Ground-state conditions on ⟨ZZ⟩ for the transverse-field Ising model on a bond-depleted triangular lattice, J = (0.6, −0.4, 1, 0.5), h = 0.8

Spins 1/2 with Pauli matrices X, Y, Z sit on an infinite triangular lattice with 1/3 of its bonds removed. Its 2D cell has four sites (A1, A2, B1, B2), and A2(−1,0) is A2 shifted by (−1,0) cells. Each cell's eight bonds form four symmetry classes:
class 1, J₁ = 0.6: A1–B1, A1–B2, A2–B1, A2–B2 (making squares)
class 2, J₂ = −0.4: A1–A2(−1,0), A1–A2(0,−1) (making chains)
class 3, J₃ = 1: B1–B2 (making dimers)
class 4, J₄ = 0.5: B1–B2(−1,1) (making dimers)
H = Σ J ZᵢZⱼ − h Σ Xᵢ counts each bond once, with h = 0.8. Bound z₃, the mean of ⟨ZZ⟩ over the class-3 bonds, from both sides, for every periodic state that has the least energy per site, e.

Bounds and ranges are rounded outwards (lower ends down, upper ends up). Widths and percentages come from the printed numbers.

Let z₁, z₂, z₃, z₄ be the means of ⟨ZZ⟩ over each class and x(A), x(B) those of ⟨X⟩ over each letter's sites. Then e = 0.6 z₁ − 0.2 z₂ + 0.25 z₃ + 0.125 z₄ − 0.4 x(A) − 0.4 x(B). A ground state is stationary, ⟨[H, O]⟩ = 0 for any local O. It is also stable, ⟨P†[H, P]⟩ ≥ 0, as no local operator P can lower its energy (Bratteli–Kishimoto–Robinson). Both conditions are linear in the state, so they survive averaging over symmetries.

Call B1 site 0 and its neighbours A1, A2, B2, B2(−1,1) sites 1 to 4. Then
  [H, Z₀]/2i = 0.8 Y₀
  [H, Y₀]/2i = −0.8 Z₀ − 0.6 X₀Z₁ − 0.6 X₀Z₂ − X₀Z₃ − 0.5 X₀Z₄
For P = aZ₀ + ibY₀, stability reads a²(0.8 x(B)) + 2ab(0.8) + b²(0.8 x(B) − 1.2 z₁ − z₃ − 0.5 z₄) ≥ 0 for all real a and b. So x(B) > 0 and, since |⟨ZZ⟩| ≤ 1, the determinant gives 0.8 x(B)² + 2.7 x(B) ≥ 0.8. That alone proves x(B) ≥ 0.274.
Stationarity of Y₀Z₁, with equivalent strings merged, is
  −0.6 x(B) + 0.8 ⟨Y₀Y₁⟩ − 0.8 z₁ − 0.6 ⟨X₀Z₁Z₂⟩ − ⟨X₀Z₁Z₃⟩ − 0.5 ⟨X₀Z₁Z₄⟩ = 0.

Any state bounds e from above. These repeat a unit along the given cell vectors, perhaps with commuting or disjoint gates on top, so that interval arithmetic can evaluate them on the infinite lattice.
optimized unit | repeated by | e ≤
four unentangled spins | (1,0) (0,1) | −0.8970
four spins with 8 commuting gates exp(−iθSᶻSᶻ), one a bond, in local axes | (1,0) (0,1) | −0.9480
one 16-site cluster | (2,0) (0,2) | −0.9445
one 16-site cluster joined by four 4-site gates | (2,0) (1,−2) | −0.9615

The matrix ⟨P†Q⟩ over any list of operators is positive semidefinite in every state. A ground state averaged over symmetries keeps its energy, so entries can be equated under translations and 4 point operations, and many vanish or coincide by spin symmetries and time reversal. Optimizing over the remaining entries, or moments, is a semidefinite program, whose dual certificate is verified in interval arithmetic. Lists are centred on A1 and B1, with 1 included, and reach is the sum of an operator's sites' distances from the centre, in bonds. This positivity uses X, Y, Z to reach 2 (42+39); H's own bond strings to reach 2 (5+6); other Pauli strings on bonds to reach 2 (40+48); products of spins two steps apart to reach 2 (126+108). Stability uses X, Y, Z to reach 1 (15+15); bond strings to reach 1 (36+36). The equations come from those short products O of two listed operators whose commutator needs no new moment. Each row minimizes and maximizes z₃, and also e where no trial energy is assumed.
row | constraints | moments | equations | z₃ | width, of the possible 2 | e | seconds for z₃
1 | positivity, and e at most the unentangled state's | 1390 | 0 | −0.919 to 0.430 | 67% | ≥ −0.9833 | 4
2 | positivity, and e at most the best trial state's | 1390 | 0 | −0.655 to 0.055 | 36% | ≥ −0.9833 | 4
3 | positivity and stationarity, with no trial state | 1390 | 57 | −1.000 to 1.000 | 100% | −0.9829 to 1.3168 | 3
4 | row 3, and stability for P on one site | 1390 | 57 | −0.715 to 0.160 | 44% | −0.9829 to −0.8158 | 4
5 | row 3, and stability for sums of one-site operators | 1390 | 57 | −0.656 to 0.064 | 36% | −0.9829 to −0.8789 | 3
6 | row 5, with bond strings in those sums | 1390 | 57 | −0.520 to −0.116 | 20% | −0.9829 to −0.9431 | 4
7 | row 6 without stationarity | 1390 | 0 | −0.567 to −0.070 | 25% | −0.9833 to −0.9389 | 5
8 | row 6, and e at most the best trial state's | 1390 | 57 | −0.504 to −0.135 | 18% | ≥ −0.9829 | 5
9 | row 8 with longer lists | 2780 | 323 | −0.471 to −0.167 | 15% | ≥ −0.9806 | 40

Row 9 takes H's own bond strings to reach 4 (20+18); three-spin products to reach 2 (162+162) for positivity and X, Y, Z to reach 2 (42+39); bond strings to reach 2 (45+54) for stability. The trial energy alone (row 2) leaves a window of 0.71, stability and stationarity alone (row 6) leave 0.404, and together (row 8) they leave 0.369. With no wavefunction at all, the conditions prove e ≤ −0.9431, which beats the unentangled state but not the best one.

The rows' certificates aren't printed. Row 9 gives the best lower bound on e, and a trial state the best upper one. So −0.9806 ≤ e ≤ −0.9615, which is 0.0645 to 0.0836 below the unentangled state's −0.8970. Diagonalizing 16 sites with periods (2,0) (1,−2) gives an uncertified −0.9698.
The result is −0.471 ≤ z₃ ≤ −0.167, from row 9. The unentangled state has −0.489, which is ruled out, and the best trial state has −0.337. Row 8 also bounds other symmetry-averaged means:
mean | proved range
z₁ | −0.323 to −0.119
z₂ | 0.190 to 0.496
z₄ | −0.535 to −0.175
ZZ on A1–B1(0,−1) (2 steps apart) | −0.193 to 0.045
ZZ on A1–A2 (2 steps apart) | −0.029 to 0.490
ZZ on A1–A1(1,0) (3 steps apart) | −0.193 to 0.481

At other fields, row 6 needs no trial state to give:
h | z₃ | e | width of e's range, relative to its lower end
0.2 | −0.982 to 0.884 | −0.6112 to −0.3865 | 37%
0.4 | −0.905 to 0.437 | −0.7086 to −0.5725 | 19%
0.6 | −0.719 to 0.080 | −0.8341 to −0.7585 | 9.1%
1 | −0.380 to −0.207 | −1.1493 to −1.1288 | 1.8%
1.2 | −0.305 to −0.230 | −1.3268 to −1.3165 | 0.78%
1.6 | −0.234 to −0.213 | −1.6985 to −1.6951 | 0.20%